Ground-state bootstrap of a loop of three Josephson junctions

Superconducting islands 1 and 2 and the ground, 0, are joined by the junctions 1–0, 1–2 (area 0.75, two pairs at a time, flux phase π) and 2–0. A junction of the default area, 1, has capacitance C and Josephson energy 15, in units of e²/2C. A further capacitance 2C joins 1–2. H = 4nᵀc⁻¹n + V, where c is the capacitance matrix in units of C, nⱼ = −i ∂/∂φⱼ counts Cooper pairs, with no cut-off, and
  V = −15 cos φ₁ − 15 cos φ₂ + 11.25 cos(2φ₁ − 2φ₂).
Bound the ground energy E₀ on both sides.

Bounds are rounded outwards (lower ones down, upper ones up). Gaps and growth factors come from the printed numbers, and keep two significant digits.

Here c = [3.75, −2.75; −2.75, 3.75], so the charging energy is (30n₁² + 44n₁n₂ + 30n₂²)/13. The ground state is invariant under (φ₁, φ₂) → (−φ₁, −φ₂) and (φ₁, φ₂) → (φ₂, φ₁). For an angle θ, write i[H, θ] = 2κm with [θ, m] = i, and V′ = i[m, V]. The stationarity of m sin tθ is the recursion 2κt⟨m cos tθ m⟩ = ⟨V′ sin tθ⟩ − ½κt³⟨cos tθ⟩. For instance, at t = 1:
  θ = 2φ₁ − 2φ₂: κ = 64/13, m = 0.25n₁ − 0.25n₂, V′ = 3.75 sin φ₁ − 3.75 sin φ₂ − 11.25 sin(2φ₁ − 2φ₂)
    ⟨m cos θ m⟩ = (−585 + 195⟨cos(2φ₁ − φ₂)⟩ + 195⟨cos(φ₁ − 2φ₂)⟩ − 256⟨cos(2φ₁ − 2φ₂)⟩ − 195⟨cos(3φ₁ − 2φ₂)⟩ − 195⟨cos(2φ₁ − 3φ₂)⟩ + 585⟨cos(4φ₁ − 4φ₂)⟩)/1024
  θ = φ₁: κ = 30/13, m = (15n₁ + 11n₂)/15, V′ = 15 sin φ₁ + 11 sin φ₂ − 6 sin(2φ₁ − 2φ₂)
    ⟨m cos θ m⟩ = (195 − 30⟨cos φ₁⟩ − 195⟨cos 2φ₁⟩ − 143⟨cos(φ₁ + φ₂)⟩ + 143⟨cos(φ₁ − φ₂)⟩ − 78⟨cos(φ₁ − 2φ₂)⟩ + 78⟨cos(3φ₁ − 2φ₂)⟩)/120

For a real periodic F, H is the local energy ε = (H exp F)/exp F plus a positive form in the operators ∂ⱼ − ∂ⱼF. Take
  F = 1.3 cos φ₁ + 1.3 cos φ₂ − 0.9 cos(2φ₁ − 2φ₂)
  ∂₁F = −1.3 sin φ₁ + 1.8 sin(2φ₁ − 2φ₂)
  ∂₂F = −1.3 sin φ₂ − 1.8 sin(2φ₁ − 2φ₂)
  ε = (−7662 − 15600 cos φ₁ − 15600 cos φ₂ + 2535 cos 2φ₁ + 3718 cos(φ₁ + φ₂) − 3718 cos(φ₁ − φ₂) + 2535 cos 2φ₂ + 1872 cos(2φ₁ − φ₂) + 1872 cos(φ₁ − 2φ₂) + 8865 cos(2φ₁ − 2φ₂) − 1872 cos(3φ₁ − 2φ₂) − 1872 cos(2φ₁ − 3φ₂) + 2592 cos(4φ₁ − 4φ₂))/1300
A sum of squares proves ε ≥ −25.3, so E₀ ≥ −25.3. With more harmonics,
  F = 1.12 cos φ₁ + 1.12 cos φ₂ + 0.12 cos(φ₁ + φ₂) + 0.17 cos(φ₁ − φ₂) − 1.07 cos(2φ₁ − 2φ₂) − 0.05 cos(4φ₁ − 4φ₂)
  ε = (−188922 − 424780 cos φ₁ − 424780 cos φ₂ + 47040 cos 2φ₁ + 100192 cos(φ₁ + φ₂) − 47640 cos(φ₁ − φ₂) + 47040 cos 2φ₂ + 17472 cos(2φ₁ + φ₂) + 51744 cos(2φ₁ − φ₂) + 17472 cos(φ₁ + 2φ₂) + 51744 cos(φ₁ − 2φ₂) + 1872 cos(2φ₁ + 2φ₂) + 177883 cos(2φ₁ − 2φ₂) − 47936 cos(3φ₁ − 2φ₂) − 47936 cos(2φ₁ − 3φ₂) − 13192 cos(3φ₁ − 3φ₂) + 4480 cos(4φ₁ − 3φ₂) + 4480 cos(3φ₁ − 4φ₂) + 59592 cos(4φ₁ − 4φ₂) − 4480 cos(5φ₁ − 4φ₂) − 4480 cos(4φ₁ − 5φ₂) − 1360 cos(5φ₁ − 5φ₂) + 17120 cos(6φ₁ − 6φ₂) + 800 cos(8φ₁ − 8φ₂))/32500
Now ε ≥ −24.8, so E₀ ≥ −24.8.

At level L, an operator O combines products of up to L of V's exponentials, and of up to L − 1 with one nⱼ. Every state has ⟨O†O⟩ ≥ 0, and the ground state is stationary and has ⟨O†[H, O]⟩ ≥ 0 too. The least and greatest ⟨H⟩ that they allow bound E₀, by exactly checked semidefinite duals. The gap is from the lower bound to the best trial energy, relative to the zero-point energy, E₀ − min V ≈ 9.66.

L | operators | lower, from ⟨O†O⟩ alone | lower | upper | gap | seconds
1 | 9 | −31.33 | −31.21 | none | 0.75 | 0.1
2 | 39 | −24.006 | −23.943 | −21.92 | 0.0012 | 0.3
3 | 103 | −23.946 | −23.93105 | −23.78 | 1.1×10⁻⁵ | 3

Trial states give E₀ ≤ −20.53 (a product state) and E₀ ≤ −23.93094 (all |nⱼ| ≤ 15). With constraints left out at level 2:

restriction | lower | distance from the best trial energy grows by
no exponential multiplies an nⱼ | −24.10 | ×14
only multiples of one term's angle | −24.07 | ×12
⟨O†[H, O]⟩ ≥ 0 only at level 1, stationarity kept | −24.003 | ×6.0
no product of two exponentials | −25.00 | ×89
no new operator uses φ₁ or φ₂ | −30.79 | ×570

The constraints bound other means too. The last two columns are uncertified.

mean of | certified at level 2, with ⟨H⟩ ≤ the trial energy | an optimum of ⟨O†O⟩ ≥ 0 at level 1 | product state
cos φ₁ | [0.6956, 0.7006] | 0.89 | 0.76
cos(2φ₁ − 2φ₂) | [−0.680, −0.650] | −0.79 | −0.24
n₁² | [2.00, 2.16] | 1.96 | 1.07
n₁n₂ | [−1.59, −1.43] | −1.39 | 0 within 10⁻⁴

The harmonic approximation min V + ½Σω, with min V ≈ −33.593 and ω ≈ 9.67, 10.72, gives −23.398, which is provably too high.